Choosing moments to bound the energy of a wheel with 7 spokes in the Hubbard model

The eight sites have one orbital each, and the 14 bonds are 1–2–…–8, 1–7, 1–8, 2–8, 3–8, 4–8, 5–8 and 6–8. The Hamiltonian is H = −t Σ hᵢⱼ + U Σ nᵢ↑nᵢ↓, where hᵢⱼ = Σσ (c†ᵢσ cⱼσ + h.c.) hops along a bond. Here t = 1 and U = 4, so energies are in units of t.

E₀ is the lowest energy of this finite lattice model with nine electrons. Which of 12 families of constraints raise a lower bound on it most?

Bounds are rounded outwards (lower ones down, upper ones up), and in the table of candidates, shares between 1.5% and 2% are rounded down. Unless stated otherwise, gaps and percentages come from the printed numbers.

The one-electron levels are −3.828, −1.247 (twice), 0.445 (twice), 1.802 (twice) and 1.828, so nine free electrons leave an open shell, with three in the two orbitals at 0.445, at a total of −11.31. With the interaction, the best determinant found gives E₀ ≤ −1.727, and a Lanczos vector of spin 1/2 over 3920 determinants gives E₀ ≤ −2.783. Their difference, 1.056, serves as the correlation energy.

A ground state chosen with total Sᶻ = ½ makes the matrix ⟨A†B⟩ positive semidefinite for A, B in any list of operators, and has ⟨A†(Σnᵢ − 9)⟩ = ⟨A†(Sᶻ − ½)⟩ = 0, so the least ⟨H⟩ under these conditions is a lower bound. The first list has 1, cᵢσ, nᵢ, nᵢ↑nᵢ↓, cᵢ↑cᵢ↓, the spins Sᵢ and their adjoints. Averaging over the 14 permutations of the sites that preserve H leaves 49 unknown moments, and the bound is −6.945. No state has the optimal moments found. They make site 8 empty, single and double with probabilities p₀ = 0.000, p₁ = 1.000 and p₂ = 0.000, for which Cauchy–Schwarz limits √(⟨h₁₈⟩² + ⟨h₂₈⟩² + ⟨h₃₈⟩² + ⟨h₄₈⟩² + ⟨h₅₈⟩² + ⟨h₆₈⟩² + ⟨h₇₈⟩²) to √(8p₁)(√p₀ + √p₂) = 0.00, yet they have √(0.756² + 0.756² + 0.756² + 0.756² + 0.756² + 0.756² + 0.756²) = 2.00.

At site 1 the equations of motion are
  [c₁↑, H] = −c₂↑ − c₇↑ − c₈↑ + 4n₁↓c₁↑,
  [n₁↓c₁↑, H] = 4n₁↓c₁↑ − (n₁↓c₂↑ − S⁻₁c₂↓ + c†₂↓c₁↑c₁↓) − (n₁↓c₇↑ − S⁻₁c₇↓ + c†₇↓c₁↑c₁↓) − (n₁↓c₈↑ − S⁻₁c₈↓ + c†₈↓c₁↑c₁↓).
They suggest some of these 12 candidates, each taken together with adjoints, spin-rotated images and i ↔ j:
- Hubbard operators: nᵢ↓cᵢ↑ on the 8 sites
- hops: Σσ c†ᵢσ cⱼσ on the 14 bonds
- triplet pairs: cᵢ↑cⱼ↑ on the 14 bonds
- spin-dressed electrons: Sᶻᵢcⱼ↑ + S⁻ᵢcⱼ↓ on the 14 bonds
- charge-dressed electrons: nᵢcⱼ↑ on the 14 bonds
- pair-dressed holes: c†ⱼ↓cᵢ↑cᵢ↓ on the 14 bonds
- spin-3/2 operators: S⁺ᵢcⱼ↓ on the 14 bonds
- exchange operators: Sᵢ·Sⱼ on the 14 bonds
- distant spin dressings: Sᶻᵢcₖ↑ + S⁻ᵢcₖ↓ on the 14 pairs i, k two bonds apart
- distant pair dressings: c†ₖ↓cᵢ↑cᵢ↓ on the 14 pairs i, k two bonds apart
- two-site density matrices: ρ ⪰ 0 on the 14 bonds
- three-site density matrices: ρ ⪰ 0 on the 28 connected triples

Each round tries every candidate left. The table gives the share of the remaining gap that it closes, and the best is kept. A row ends when its family is kept. We stop after six rounds. Figures for sets whose bounds aren't printed use unrounded values.

candidate | round 1 | round 2 | round 3 | round 4 | round 5 | round 6
Hubbard operators | 67%
hops | 19% | 0% | 0.1% | 1% | 3% | 1.7%
triplet pairs | 0% | 0% | 0% | 0% | 1% | 0.1%
spin-dressed electrons | 0% | 51%
charge-dressed electrons | 24% | 9% | 8% | 8% | 10% | 11%
pair-dressed holes | 18% | 1.9% | 8% | 10%
spin-3/2 operators | 0% | 0.5% | 4% | 2% | 3% | 3%
exchange operators | 0% | 0% | 0% | <0.1% | 1% | 0.4%
distant spin dressings | 0% | 25% | 35%
distant pair dressings | 7% | 1.9% | 6% | 8% | 19%
two-site density matrices | 24% | 2% | <0.1% | 0% | 1% | <0.1%
three-site density matrices | 51% | 20% | 10% | 4% | 7% | 5%

round | added | moments | largest block | seconds for the kept set | E₀ ≥ | gap/correlation energy
1 | Hubbard operators | 67 | 14 | 0.05 | −4.170 | 131%
2 | spin-dressed electrons | 178 | 25 | 0.2 | −3.469 | 65%
3 | distant spin dressings | 370 | 39 | 0.8 | −3.230 | 42%
4 | pair-dressed holes | 584 | 54 | 1.6 | −3.186 | 38%
5 | distant pair dressings | 811 | 68 | 3.2 | −3.111 | 31%
6 | charge-dressed electrons | 1090 | 82 | 7.3 | −3.075 | 28%

The spin-dressed electrons work together with the Hubbard operators: they raise the bound by under 0.001 in round 1, but by 0.701 in round 2. Once the Hubbard operators are in, the gain from three-site density matrices falls from 2.117 to 0.278. Leaving one family out of the final set multiplies its gap by 3.5 (Hubbard operators), 2.6 (spin-dressed electrons), 1.59 (distant spin dressings), 1.19 (pair-dressed holes), 1.25 (distant pair dressings) and 1.12 (charge-dressed electrons).

Here are some uncertified moments of the optima found, beside the symmetry-averaged trial state's. Spin correlations are left out where the energy needn't fix them yet.

moment | round 1 | round 2 | round 6 | trial state
⟨n₁⟩ | 1.141 | 1.144 | 1.149 | 1.157
⟨n₈⟩ | 1.014 | 0.994 | 0.957 | 0.904
⟨n₁↑n₁↓⟩ | 0.184 | 0.201 | 0.206 | 0.222
⟨n₈↑n₈↓⟩ | 0.133 | 0.163 | 0.148 | 0.145
⟨h₁₂⟩ | 0.826 | 0.783 | 0.734 | 0.714
⟨h₁₈⟩ | 0.580 | 0.609 | 0.613 | 0.656
⟨S₁·S₂⟩ | – | −0.159 | −0.123 | −0.089
⟨S₁·S₈⟩ | – | −0.061 | −0.076 | −0.074

The mean occupations per one-electron orbital, each rounded on its own, are:

level | round 1 | round 2 | round 6 | trial state
−3.828 | 1.981 | 1.932 | 1.929 | 1.929
−1.247 | 1.947 | 1.895 | 1.861 | 1.858
0.445 | 1.125 | 1.304 | 1.268 | 1.334
1.802 | 0.231 | 0.171 | 0.256 | 0.246
1.828 | 0.414 | 0.329 | 0.300 | 0.194

With the multipliers checked in interval arithmetic, the families kept give −3.075 ≤ E₀ ≤ −2.783. For other values of U, here is the bracket with the first list and Hubbard operators, and the share of it that one more family closes.

U | −8 | −2 | 1 | 2 | 8 | 16
E₀ ≤ | −37.358 | −16.850 | −8.854 | −6.613 | 2.839 | 11.751
E₀ ≥ | −39.084 | −17.455 | −9.114 | −7.276 | 0.877 | 9.609
hops | 0% | 0% | 0% | 0% | 0% | 0%
triplet pairs | 0% | 0% | 0% | 0% | 0% | 0%
spin-dressed electrons | 8% | 15% | 45% | 48% | 56% | 62%
charge-dressed electrons | 26% | 23% | 16% | 14% | 14% | 28%
pair-dressed holes | 12% | 8% | 3% | 2% | 2% | 1%
spin-3/2 operators | 0.1% | 0.1% | 1% | 1% | 1% | 0.4%
exchange operators | 0% | 0% | 0% | 0% | 0% | 0%
distant spin dressings | 4% | 19% | 56% | 42% | 16% | 14%
distant pair dressings | 9% | 21% | 25% | 7% | 1% | 0.5%
two-site density matrices | 6% | 0% | 0% | 0% | 17% | 39%
three-site density matrices | 37% | 20% | 15% | 16% | 33% | 51%